The spin of four strongly repelling electrons on a seven-site cluster with 15 bonds

The seven sites have one orbital each, and the 15 bonds are 1–2–…–7, 1–4, 1–6, 1–7, 2–7, 3–6, 3–7, 4–6, 4–7 and 5–7. The Hamiltonian is H = −Σ tᵢⱼhᵢⱼ + U Σ nᵢ↑nᵢ↓, where hᵢⱼ = Σσ (c†ᵢσ cⱼσ + h.c.) hops along a bond. The hopping tᵢⱼ is 0.3 on 4–6, and 1 on the other bonds.

This finite Hubbard model holds four electrons, and E(S) is its lowest energy with total spin S. Which spin does the ground state have at large U, and from which U on can that be proved?

Each U that suffices for the proof is rounded up, as are bounds marked ≤. Ratios come from the printed numbers.

The one-electron levels are −4.24400, −0.76554, 0, 0.30000, 0.57347, 1.51573 and 2.62033. The fully polarized state fills the lowest four, for an energy of −4.7095 at any U. Let T be the hopping, P project on states with no doubly occupied site, and Q = 1 − P. At U = ∞ only PTP is left.

S | multiplets in P | in Q | lowest of T | lowest of PTP
0 | 70 | 126 | −10.0191 | −6.0698
1 | 105 | 105 | −9.2535 | −6.1573
2 | 35 | 0 | −4.7095 | −4.7095

The triplet wins at U = ∞, and since that state feels no repulsion, its energy E* ≈ −6.1573 is an upper bound at every U. For another spin, let γ be the height of PTP above E*, and κ the depth of T below E*, so that Q(H − E*)Q ≥ U − κ. With B = QTP, the Schur complement shows that this spin lies above E* once U > κ + ‖B(PTP − E*)⁻¹B†‖, and more crudely once U > κ + ‖B‖²/γ. For S = 0 the crude value is about 3.8618 + 23.90/0.0875. Keeping all of QHQ gives the exact U at which the spin passes E*. Each value is rounded up and verified (0.03 s in all), and covers every larger U. S = 2 has no states in Q, and stays above E*.

S | κ | γ | ‖B‖² | U that suffices: crude | with the resolvent | with all of QHQ
0 | 3.8618 | 0.0875 | 23.90 | 278 | 204 | 196

So the ground state is a triplet for every U ≥ 196. The crude test asks for 1.42 times that, and the resolvent for 1.04 times. The triplet's own energy is lower at finite U, and an upper bound found at one U holds for all smaller U. Using it in place of E* extends the proof a step at a time.

from U | E(1) ≤ | first other spin to reach it | proved down to U
196 | −6.2367 | 0 | 101
101 | −6.3095 | 0 | 69.4
69.4 | −6.3760 | 0 | 53.6
53.6 | −6.4371 | 0 | 44.2
44.2 | −6.4927 | 0 | 37.9
37.9 | −6.5442 | 0 | 33.4
33.4 | −6.5917 | 0 | 30.1
30.1 | −6.6346 | 0 | 27.6

Together these prove S = 1 for all U ≥ 27.6, where we stop. Uncertified values of E(S) − E*, for the spins that depend on U, are:

U | S = 0 | S = 1
5 | −1.894 | −1.760
10 | −1.196 | −1.170
20 | −0.657 | −0.683
50 | −0.239 | −0.299
100 | −0.081 | −0.154
200 | 0.002 | −0.078
500 | 0.053 | −0.031

Other electron numbers N < 7 go the same way.

N | E* | other S | κ | γ | ‖B‖² | U with the resolvent | with all of QHQ
2 | −6.9597 (S = 0) | 1 | −1.9502 | 1.9502 | 0.00 | 0 | 0
3 | −7.0367 (S = 1/2) | 3/2 | −2.0272 | 2.0272 | 0.00 | 0 | 0
5 | −4.8202 (S = 3/2) | 1/2 | 5.1989 | 0.0855 | 25.64 | 258 | 250
5 | the same | 5/2 | −0.6841 | 0.6841 | 0.00 | 0 | 0
6 | −3.1688 (S = 2) | 0 | 6.8503 | 0.1978 | 29.91 | 153 | 145
6 | the same | 1 | 6.5503 | 0.0565 | 26.41 | 406 | 398
6 | the same | 3 | −0.5485 | 0.5485 | 0.00 | 0 | 0